Anisotropic two-mode Rabi model with a Kerr term: fifth level of a sector

A doublet (σz = ±1, σ₊ = σ₋† = |↑⟩⟨↓|) couples to untruncated oscillators a and b. In units of a's quantum,
H = a†a + 0.5b†b + 0.25σz + 0.05a†²a² + 0.25(abσ₊ + a†b†σ₋) + 0.3(a†b†σ₊ + abσ₋).
Enclose the fifth-lowest eigenvalue E among the states that H connects to |0,0,↓⟩ (no quanta in a, none in b).

Bounds are rounded outwards (lower ones down, upper ones up). Gaps come from the printed numbers.

abσ₊ annihilates |0,0,↓⟩, and a†b†σ₊ and a†b†σ₋ alternately generate |0,0,↓⟩, |1,1,↑⟩, |2,2,↓⟩, |3,3,↑⟩, |4,4,↓⟩, …. In this chain d(n) = ⟨n|H|n⟩ and β(n) = ⟨n−1|H|n⟩², counting sites from 0.
|2j,2j,↓⟩: d(2j) = 2j + 0.5(2j) − 0.25 + 0.05(2j)(2j−1) = 0.2j² + 2.9j − 0.25, β(2j) = 0.0625(2j)².
|2j+1,2j+1,↑⟩: d(2j+1) = (2j+1) + 0.5(2j+1) + 0.25 + 0.05(2j+1)(2j) = 0.2j² + 3.1j + 1.75, β(2j+1) = 0.09(2j+1)².
Thus d = −0.25, 1.75, 2.85, 5.05, 6.35, 8.75, 10.25, 12.85, … and β = 0, 0.09, 0.25, 0.81, 1, 2.25, 2.25, 4.41, ….

For any weight q > 0, a link can lower the energy by at most qψ(n)² + (β/q)ψ(n−1)², by a completed square. So H ≥ diag R, with R(n) = d(n) − q(n) − β(n+1)/q(n+1) and q(0) = 0. For the tail, q(2j) = 0.5(2j) and q(2j+1) = 0.8(2j+1) give
R(2j) = 0.2j² + 2.9j − 0.25 − 0.5(2j) − 0.1125(2j+1) = 0.2j² + 1.675j − 0.3625,
R(2j+1) = 0.2j² + 3.1j + 1.75 − 0.8(2j+1) − 0.125(2j+2) = 0.2j² + 1.25j + 0.7.
Beyond site 9, R(n) ≥ R(11) = 11.95 ≥ x = 6.217, so there the pivots of H − x, eliminated inwards by p(n) = d(n) − x − β(n+1)/p(n+1), are at least q(n). From q(10) = 5, rounding down:
p(9): 11.133 − 6.25/5 → 9.883
p(8): 8.333 − 7.29/9.883 → 7.595
p(7): 6.633 − 4/7.595 → 6.106
p(6): 4.033 − 4.41/6.106 → 3.31
p(5): 2.533 − 2.25/3.31 → 1.853
p(4): 0.133 − 2.25/1.853 → −1.082
p(3): −1.167 + 1/1.082 → −0.243
p(2): −3.367 + 0.81/0.243 → −0.034
p(1): −4.467 + 0.25/0.034 → 2.885
p(0): −6.467 − 0.09/2.885 → −6.499
With four negative pivots, Sylvester's law of inertia allows at most four levels below x, so E ≥ 6.217.

Cutting the chain after site 9 can only raise each level (Ritz). At x = 6.219, rounding up:
p(9): 11.131 → 11.131
p(8): 8.331 − 7.29/11.131 → 7.677
p(7): 6.631 − 4/7.677 → 6.11
p(6): 4.031 − 4.41/6.11 → 3.31
p(5): 2.531 − 2.25/3.31 → 1.852
p(4): 0.131 − 2.25/1.852 → −1.083
p(3): −1.169 + 1/1.083 → −0.245
p(2): −3.369 + 0.81/0.245 → −0.062
p(1): −4.469 + 0.25/0.062 → −0.436
p(0): −6.469 + 0.09/0.436 → −6.262
Five are negative, so E < 6.219.

Likewise, with more digits and enough sites to converge, for levels 1 to 6:
level | uncoupled | lower | upper
1 | −0.25 | −0.2959 | −0.2958
2 | 1.75 | 1.5598 | 1.5599
3 | 2.85 | 2.7168 | 2.7169
4 | 5.05 | 4.6281 | 4.6282
5 | 6.35 | 6.2180 | 6.2181
6 | 8.75 | 8.1249 | 8.1250
Levels 2 and 3 stay at least 1.15 apart.

Levels 4 to 6 have the mean spacing D ≈ 1.75. Each row is a separate certificate, whose pivots keep more digits than the worked ones.
last site kept | lower (pivots) | upper (chain cut there) | gap/D | time
4 | 4.00 (tail) | 6.95 | 1.7 | 4 ms
5 | 6.20 | 6.36 | 0.091 | 4 ms
6 | 6.215 | 6.244 | 0.017 | 5 ms
8 | 6.21794 | 6.21829 | 2.0e-4 | 4 ms
9 | 6.218044 | 6.218075 | 1.8e-5 | 6 ms
11 | 6.218062937 | 6.218063004 | 3.8e-8 | 5 ms
(tail): set by the least R further out.

The uncertified eigenvector's largest weights are 38% on |3,3,↑⟩, 33% on |4,4,↓⟩ and 21% on |5,5,↑⟩, with ⟨a†a⟩ ≈ 3.88, ⟨b†b⟩ ≈ 3.88 and ⟨σz⟩ ≈ 0.203.